A wire network of five cells at flux 1/5 per square

· 1 · 2 ·
1 1 3 3 1
4 1 1 1 1
5 · 1 · ·

Equal digits mark the unit squares of one cell, and thin wires follow the cells' outlines. With f = 1/5 flux quanta per square, bound the lowest eigenvalue λ of (−i d/ds − a)², where a is the vector potential along a wire and junctions are Kirchhoff. In a superconductor, λ sets the Little–Parks shift of Tc.

Bounds are rounded outwards (lower ones down, upper ones up). Percentages come from the printed bounds.

From the picture's lower left corner, the junctions are at A(2, 3), B(3, 3), C(4, 3), D(0, 2), E(0, 1), F(1, 1). A ring of length P whose flux is δ from an integer costs at least (2πδ/P)². Share out each wire's kinetic energy among rings:

cells enclosed | wires | P | flux | level | share | share×level ≥
1 | AC AD CF DF | 20 | 9/5 | π²/2500 | 1/6 | 0.0006
2 | BC BC′ | 4 | 1/5 | π²/100 | 1/6 | 0.0164
5 | EF EF′ | 4 | 1/5 | π²/100 | 1/6 | 0.0164
2, 3 | AB AC BC′ | 8 | 3/5 | π²/100 | 1/6 | 0.0164
4, 5 | DE DF EF′ | 6 | 2/5 | 4π²/225 | 1/6 | 0.0292
1, 3, 4 | AB AD BC CF DE EF | 18 | 12/5 | 4π²/2025 | 5/6 | 0.0162

No wire's shares may exceed 1 in all, and each wire collects share×level from every ring through it. The phase θ is for later.

wire | cells beside it | ℓ | θ = 2πf∫x dy | share used | cost per probability
AB | 3 | 1 | 0 | 1 | 0.0164 + 0.0162 = 0.0326
AC | 1, 3 | 4 | 4π/5 | 1/3 | 0.0006 + 0.0164 = 0.0170
AD | 1 | 5 | 2π/5 | 1 | 0.0006 + 0.0162 = 0.0168
BC | 2, 3 | 1 | 0 | 1 | 0.0164 + 0.0162 = 0.0326
BC′ | 2 | 3 | −2π/5 | 1/3 | 0.0164 + 0.0164 = 0.0328
CF | 1 | 9 | −22π/5 | 1 | 0.0006 + 0.0162 = 0.0168
DE | 4 | 1 | 0 | 1 | 0.0292 + 0.0162 = 0.0454
DF | 1, 4 | 2 | −2π/5 | 1/3 | 0.0006 + 0.0292 = 0.0298
EF | 4, 5 | 1 | 0 | 1 | 0.0164 + 0.0162 = 0.0326
EF′ | 5 | 3 | 2π/5 | 1/3 | 0.0164 + 0.0292 = 0.0456

The cheapest wire bounds the whole, so λ ≥ 0.0168, set by AD and CF. From above, London's trial state has constant modulus. If its phase winds (2, 0, 0, 0, 0) times around the cells, its loop currents 2πj obey Kirchhoff's equations, with lengths as resistances and winding − flux as the source:

20j₁ − 4j₃ − 2j₄ = 2 − 9/5
4j₂ − j₃ = −1/5
−4j₁ − j₂ + 6j₃ = −2/5
−2j₁ + 4j₄ − j₅ = −1/5
−j₄ + 4j₅ = −1/5

Thus j ≈ (−0.01525, −0.07222, −0.08887, −0.07480, −0.06870), and Σj×(right side) ≈ 0.075642. Times 4π², over the total length 30, this gives λ ≤ 0.09955. The windings (2, 0, 1, 0, 0) give the next-lowest value, 0.1340.

Solving on each wire gives an exact count. The levels below k² number Σ⌊kℓ/π⌋ plus the negative pivots of the Hermitian matrix with diagonal Σ cot kℓ and off-diagonals −Σexp(iθ)/sin kℓ.

Here every kℓ is below π, so only the pivots count.

k | pivots, A to F | count
0.2566 | 4.71, 5.36, 1.72, 5.43, 5.79, 0.0031 | 0
0.2567 | 4.71, 5.36, 1.72, 5.42, 5.79, −0.0044 | 1

The count gives 0.065843 ≤ λ ≤ 0.065895. The rings reach 25% of that upper bound, and London's exceeds it by 51%.

The three methods at this and other fields:

flux f | rings' bound, best shares | λ | London's bound | windings
1/12 | 0.00552 | 0.0157 to 0.0158 | 0.0168 | (1, 0, 0, 0, 0)
1/6 | 0.0221 | 0.0502 to 0.0503 | 0.0671 | (2, 0, 0, 0, 0)
1/5 | 0.0174 | 0.065843 to 0.065895 | 0.0996 | (2, 0, 0, 0, 0)
1/4 | 0.0232 | 0.0726 to 0.0727 | 0.121 | (2, 0, 1, 0, 0)
1/3 | 0.0131 | 0.0755 to 0.0756 | 0.149 | (3, 0, 1, 0, 0)
5/12 | 0.0186 | 0.0767 to 0.0768 | 0.198 | (4, 0, 1, 0, 1)
1/2 | 0.0293 | 0.0788 to 0.0789 | 0.222 | (4, 1, 1, 1, 0)